A particle in a wavy disc with the harmonics 1, 4 and 6

A hard wall follows (0.6ρ cos t, ρ sin t), with ρ = 1 + 0.2 cos t + 0.1 cos 4t − 0.02 cos 6t. Bound the lowest eigenvalue λ of the continuum −∇² inside.

Bounds, including those on the sums u and v, are rounded outwards (lower ones down, upper ones up). Percentages come from the printed bounds.

The area is 0.61512π, so Faber–Krahn gives λ ≥ 9.401. In polar coordinates, these two sums solve −∇²ψ = k²ψ exactly, for k = 3.22 and 3.35:

u = J₀(3.22r) + 0.51 J₁(3.22r) cos θ − 0.44 J₂(3.22r) cos 2θ − 0.37 J₃(3.22r) cos 3θ + 1.3 J₄(3.22r) cos 4θ − 1.5 J₅(3.22r) cos 5θ − 2 J₆(3.22r) cos 6θ
v = J₀(3.35r) + 0.56 J₁(3.35r) cos θ − 0.34 J₂(3.35r) cos 2θ − 0.37 J₃(3.35r) cos 3θ + J₄(3.35r) cos 4θ − 1.4 J₅(3.35r) cos 5θ − 0.21 J₆(3.35r) cos 6θ

Along the part of the wall that symmetry doesn't repeat, with each term rounded to four decimals and left out if that gives zero:

t | r, θ | u on the wall | v on the wall
0° | 0.768, 0.0° | −0.0349 + 0.2569 − 0.1946 − 0.0783 + 0.0925 − 0.0279 − 0.0080 = 0.0057 | −0.0839 + 0.2678 − 0.1549 − 0.0852 + 0.0812 − 0.0310 − 0.0010 = −0.0070
15° | 0.789, 24.1° | −0.0685 + 0.2267 − 0.1326 − 0.0254 − 0.0110 + 0.0159 + 0.0075 = 0.0126 | −0.1170 + 0.2344 − 0.1053 − 0.0275 − 0.0097 + 0.0176 + 0.0010 = −0.0065
30° | 0.824, 43.9° | −0.1220 + 0.1673 − 0.0079 + 0.0604 − 0.1165 + 0.0294 + 0.0014 = 0.0121 | −0.1691 + 0.1704 − 0.0062 + 0.0654 − 0.1018 + 0.0326 + 0.0002 = −0.0085
45° | 0.859, 59.0° | −0.1706 + 0.1105 + 0.0984 + 0.0984 − 0.0743 − 0.0194 − 0.0146 = 0.0284 | −0.2155 + 0.1105 + 0.0771 + 0.1060 − 0.0647 − 0.0215 − 0.0019 = −0.0100
60° | 0.944, 70.9° | −0.2732 + 0.0541 + 0.1682 + 0.0984 + 0.0419 − 0.0679 − 0.0102 = 0.0113 | −0.3101 + 0.0507 + 0.1295 + 0.1049 + 0.0362 − 0.0747 − 0.0013 = −0.0648
75° | 1.078, 80.9° | −0.3759 + 0.0121 + 0.1931 + 0.0652 + 0.2089 − 0.0835 + 0.0281 = 0.0480 | −0.3928 + 0.0081 + 0.1431 + 0.0681 + 0.1780 − 0.0909 + 0.0036 = −0.0828
90° | 1.120, 90.0° | −0.3924 + 0.1953 + 0.2870 + 0.0591 = 0.1490 | −0.4015 + 0.1424 + 0.2433 + 0.0076 = −0.0082
105° | 0.977, 99.1° | −0.3051 − 0.0229 + 0.2028 − 0.0569 + 0.1586 + 0.0562 + 0.0169 = 0.0496 | −0.3379 − 0.0206 + 0.1549 − 0.0603 + 0.1367 + 0.0616 + 0.0022 = −0.0634
120° | 0.761, 109.1° | −0.0230 − 0.0850 + 0.1517 − 0.0645 + 0.0210 + 0.0266 − 0.0031 = 0.0237 | −0.0721 − 0.0889 + 0.1209 − 0.0703 + 0.0185 + 0.0296 − 0.0004 = −0.0627
135° | 0.626, 121.0° | 0.2157 − 0.1511 + 0.0737 − 0.0485 − 0.0253 + 0.0046 − 0.0025 = 0.0666 | 0.1691 − 0.1639 + 0.0598 − 0.0534 − 0.0224 + 0.0052 − 0.0003 = −0.0059
150° | 0.575, 136.1° | 0.3108 − 0.2138 − 0.0054 − 0.0261 − 0.0332 − 0.0057 + 0.0002 = 0.0268 | 0.2674 − 0.2342 − 0.0044 − 0.0288 − 0.0295 − 0.0064 = −0.0359
165° | 0.544, 155.9° | 0.3684 − 0.2702 − 0.0864 + 0.0104 − 0.0030 − 0.0029 + 0.0009 = 0.0172 | 0.3273 − 0.2975 − 0.0707 + 0.0115 − 0.0026 − 0.0032 + 0.0001 = −0.0351
180° | 0.528, 180.0° | 0.3979 − 0.2947 − 0.1240 + 0.0315 + 0.0244 + 0.0049 − 0.0009 = 0.0391 | 0.3581 − 0.3252 − 0.1015 + 0.0349 + 0.0218 + 0.0055 − 0.0001 = −0.0065

A fine grid with a bound on the second derivative proves u ≥ 0.0057 and v ≤ −0.0055 on the whole wall. As v(0) = 1, a nodal domain of v lies inside, so λ ≤ 3.35² = 11.2225. If u were negative somewhere inside, that nodal domain would have the level 3.22², and so by Faber–Krahn an area of at least 0.5577π. For r ≤ 0.25, |Jₘ(x)| ≤ (x/2)ᵐ/m! gives u ≥ J₀(0.805) − 0.247 > 0. The remaining area 0.55262π is too small. So u is positive, and by Barta λ ≥ 3.22² = 10.3684. Linear programs for the coefficients, which must leave a margin for the gaps in the grid, give:

highest order | lower | upper | gap/upper | time
0 | 4.55 | none found | – | 0.2 s
1 | 4.6 | 13.4 | 66% | 0.4 s
2 | 8.9 | 12.0 | 26% | 0.4 s
4 | 10.0 | 11.4 | 12% | 0.5 s
7 | 10.52 | 11.09 | 5.1% | 0.9 s
11 | 10.68 | 10.92 | 2.2% | 1.2 s
17 | 10.72 | 10.88 | 1.5% | 1.8 s

The best lower bound, 10.72, beats Faber–Krahn by 14%.